A spin-4 Bose gas with collision energies 1, 0, 6, 3, 4: bounds for all particle numbers

N bosons of spin f = 4 share one spatial mode, so each has 9 states. With n_F the number of pairs of total spin F = 0, 2, 4, 6, 8,
H = n₀ + 6 n₄ + 3 n₆ + 4 n₈.
Bound the ground-state energy E_N for every N, and the energy per pair e = lim 2E_N/N².

Bounds are rounded outwards (lower ones down, upper ones up). Gaps and percentages come from the printed numbers.

The energy per pair is linear in the fractions x_F of pairs with each F, and any condensate bounds it from above. In one Zeeman state the x_F are squared Clebsch–Gordan coefficients, and the energies are about 4 for |4⟩, 3.533 for |3⟩, 4.375 for |2⟩, 3.282 for |1⟩ and 3.211 for |0⟩. The lowest has x = (1/9, 100/693, 162/1001, 20/99, 490/1287). Among all superpositions of two Zeeman states, the following have the two lowest interior minima. The state √p |4⟩ + √(1 − p) |−4⟩ has 4 p² + 4 (1 − p)² + (188/65) p(1 − p), which is 177/65 ≤ 2.724 at p = 1/2. The state √p |3⟩ + √(1 − p) |−1⟩ has (53/15) p² + (3285/1001) (1 − p)² + (716/143) p(1 − p), which is at most 2.947 at p = 0.43. A search over all 9 amplitudes finds nothing below the best of these, so e ≤ 2.724, with x ≈ (0.111, 0.283, 0.098, 0.008, 0.500).

For k = 1, …, 8, the rank-k multipole's square, N + 2 Σ R_k(F) n_F with the 6j symbol R_k(F) = 9{4 4 F; 4 4 k}, isn't negative. So G_k = Σ R_k(F) x_F ≥ −1/(N − 1), which tends to 0. Minimizing over the x_F under such conditions bounds e from below. Start from e ≥ 0 at x₂ = 1, and each time impose the violated one that gains most. Only the closest runners-up are named, and bounds come from the unrounded minima.
1. G₁ = (−20 x₀ − 17 x₂ − 10 x₄ + x₆ + 16 x₈)/20 is −0.85 there. Imposing G₁ ≥ 0 gives e ≥ 2.060, at x₂ = 16/33 and x₈ = 17/33. In its place, G₃ (which was −0.22) would give 1.840, G₆ (which was −0.51) would give 0.339 and G₄ (which was −0.15) would give 0.129.
2. G₆ = (2860 x₀ − 1469 x₂ + 1030 x₄ + 601 x₆ + 16 x₈)/2860 is −16/65 there. Imposing G₆ ≥ 0 gives e ≥ 2.275, at x₀ ≈ 0.158, x₂ ≈ 0.313 and x₈ ≈ 0.529. In its place, G₄ (which was −0.022) would give 2.086.
3. G₃ = (−770 x₀ − 167 x₂ + 365 x₄ − 119 x₆ + 196 x₈)/770 is −0.091 there. Imposing G₃ ≥ 0 gives e ≥ 2.702, at x₀ = 1/9, x₂ = 200/693, x₄ = 2/21 and x₈ = 50/99. In its place, G₇ (which was −0.078) would give 2.388.
All 8 now hold. As Σ x_F = 1,
x₀ + 6 x₄ + 3 x₆ + 4 x₈ = 1873/693 + (823/8008) G₁ + (1565/504) G₆ + (367/78) G₃ + (267/728) x₆,
so for every N, (1873/693) N(N − 1) − (21935/2772) N ≤ 2E_N ≤ (177/65) N(N − 1).

Unrounded, the best condensate has G₁ = 0, G₂ ≈ 0.51, G₃ = 0, G₄ ≈ 0.098, G₅ = 0, G₆ ≈ 0.0056, G₇ = 0, G₈ ≈ 0.26. With its energy rounded up to 2.724, the excess of 0.022 over 2.702 comes from the certificate's terms (multiplier times value in the unrounded state), led by (1565/504)·0.00559 for G₆ (79%) and (267/728)·0.00808 for x₆ (13%). The other 8% is rounding.

Any q of the bosons have at least the q-particle ground energy, so that energy per pair also bounds e. It can be taken for the plain H, or after subtracting the best multiples of the G_k.
q | levels | e ≥, plain | e ≥, with G_k | gap | time
2 | 5 | 0.000 | 2.702 | 2.5% | <1 ms
3 | 13 | 1.475 | 2.702 | 2.5% | 0.1 s
4 | 33 | 1.475 | 2.703 | 2.4% | 0.2 s
6 | 151 | 2.054 | 2.704 | 2.3% | 0.5 s
8 | 526 | 2.214 | 2.704 | 2.3% | 1 s
Gaps are shares of 18/5 − 2.724, the gain over the mean pair energy. So 2.704 ≤ e ≤ 2.724, with the lower bound from the row q = 6, whose own certificate isn't printed. With the energy capped at that upper bound, the linear program proves that the optimal condensate has 0.095 ≤ x₀ and a spin per boson, √(20 G₁), of at most 0.98.

At finite N, the bounds on E_N are:
N | ≥ (same certificate) | ≥ (linear program at this N) | ≤ (diagonalization) | ≤ (condensate)
6 | 16.8 | 25.0 | 30.9 | 40.9
8 | 44.0 | 51.6 | 62.1 | 76.3
9 | 61.6 | 68.3 | 83.7 | 98.1
12 | 130.9 | 132.0 | 158.5 | 179.8
16 | 261.0 | 261.0 | 298.3 | 326.8